Four strictly correlated electrons in an exponential dot with a Gaussian core

In the continuous plane, four electrons have a density ρ that is the sum of a part ∝ exp(−r²), holding 3, and a part ∝ exp(−r), holding 1. Pairs at distance d repel with w = 1/d − 1/√(d² + 4). V is the least mean repulsion of any plan, a joint distribution of the 4 positions with density ρ.

Bounds on V are rounded outwards (lower ones down, upper ones up), and percentages come from the printed numbers.

A first bound uses only ∫r²ρ = 3·1 + 1·6 = 9. As Σ_{i<j} d² = 4Σ|r_i|² − |Σr_i|², the mean d² of the 6 pairs is at most (2/3)·9 = 6, and since w is falling and convex in d², V is at least 6 times w at that d²: V ≥ 0.55.

Upper bounds. The mean number N(r) within r is 1, 2, … at r = 0.590, 0.939, 1.41. Cut ρ into 1600 thin annuli of equal weight, deal them into 400 equally likely configurations, optimize each one's angles and rotate it at random. Placing electrons at N(r) = t, 1 + t, 2 + t, … for 0 < t < 1 gives V ≤ 1.49650, the zigzag t, 2 − t, 2 + t, 4 − t gives 1.43049, and annealing the deal gives 1.40781 (4 s).

Lower bounds. Suppose w ≥ g = u(r) + u(r′) + Σ_{l≤L} K_l(r, r′) cos lθ at all radii and mutual angles θ, where each kernel K_l is positive semidefinite. Summed over all pairs and self-pairs, its term is a sum of squared multipole moments, which average at least those of ρ (zero for l > 0). So V ≥ 3∫ρu + ½∬ρρK₀ − ½Σ∫ρK_l(r, r). A semidefinite program finds g in 18 radial splines, and interval arithmetic checks it everywhere, lowering it slightly where needed. Gaps to the best plan are relative to its repulsion:
L | unknowns | V ≥ | gap | time | g at r = r′ = 0.94
0 | 171 | 1.07612 | 24% | 5 s | 0.168
1 | 342 | 1.39655 | 0.80% | 6 s | 0.315 + 0.182 cos θ
2 | 513 | 1.40694 | 0.062% | 6 s | 0.355 + 0.230 cos θ + 0.031 cos 2θ
3 | 684 | 1.40714 | 0.048% | 8 s | 0.354 + 0.229 cos θ + 0.029 cos 2θ
Terms of g under 0.0005 in size are left out.

So 1.40714 ≤ V ≤ 1.40781. What follows is uncertified.

The bound's derivative approximates the Kantorovich potential v = δV/δρ; a trap −v would balance the repulsion. The last three columns are averages over the best plan, for an electron at r and for the count within r:
r | N(r) | ρ | v − v(3) | outward force | distance to nearest neighbour | count's variance
0.24 | 0.19 | 1.0 | 1.56 | 0.58 | 1.2 | 0.16
0.44 | 0.60 | 0.89 | 1.40 | 0.95 | 1.1 | 0.24
0.59 | 1.00 | 0.76 | 1.25 | 1.0 | 1.1 | 0.20
0.73 | 1.41 | 0.64 | 1.11 | 1.0 | 1.1 | 0.26
0.87 | 1.81 | 0.51 | 0.967 | 0.95 | 1.2 | 0.34
1 | 2.16 | 0.41 | 0.847 | 0.89 | 1.2 | 0.35
1.2 | 2.63 | 0.27 | 0.677 | 0.79 | 1.3 | 0.25
1.4 | 2.99 | 0.17 | 0.532 | 0.67 | 1.4 | 0.13
1.8 | 3.42 | 0.064 | 0.310 | 0.45 | 1.6 | 0.24
3 | 3.80 | 0.0080 | 0 | 0.13 | 2.7 | 0.16

How closely the rounded series for g follow w at r = r′ = 0.94:
θ | w | L = 1 | L = 2 | L = 3
15° | 3.579 | 0.491 | 0.604 | 0.600
30° | 1.569 | 0.473 | 0.570 | 0.567
45° | 0.919 | 0.444 | 0.518 | 0.516
60° | 0.611 | 0.406 | 0.455 | 0.454
75° | 0.440 | 0.362 | 0.388 | 0.388
90° | 0.336 | 0.315 | 0.324 | 0.325
105° | 0.270 | 0.268 | 0.269 | 0.270
120° | 0.226 | 0.224 | 0.225 | 0.225
150° | 0.181 | 0.157 | 0.171 | 0.170
180° | 0.168 | 0.133 | 0.156 | 0.154

Each program's dual is a relaxed pair distribution. In any plan 4 + 2⟨Σ_{i<j} cos lθ⟩ is a mean square, but these distributions need to keep it nonnegative only for l ≤ L:
l | L = 1 | L = 2 | L = 3 | plan
1 | 0.5 | 0.5 | 0.5 | 0.5
2 | −4 | 0.4 | 0.5 | 0.5
3 | 11 | 4 | 5 | 5
4 | 6 | 6 | 6 | 5
5 | −2.0 | −0.8 | −0.1 | 1.4
6 | 7 | 10 | 7 | 4

Some of the plan's configurations, as radii and angles from the outermost, with their repulsion before rounding:
1.5 at 0°, 1.3 at 139°, 1.0 at 249°, 0.17 at 55°: repulsion 1.47
1.8 at 0°, 1.2 at 151°, 0.86 at 258°, 0.30 at 49°: repulsion 1.45
1.8 at 0°, 1.2 at 164°, 0.71 at 268°, 0.40 at 66°: repulsion 1.47
1.5 at 0°, 1.5 at 176°, 0.57 at 269°, 0.48 at 87°: repulsion 1.51
1.7 at 0°, 1.3 at 177°, 0.55 at 274°, 0.50 at 82°: repulsion 1.50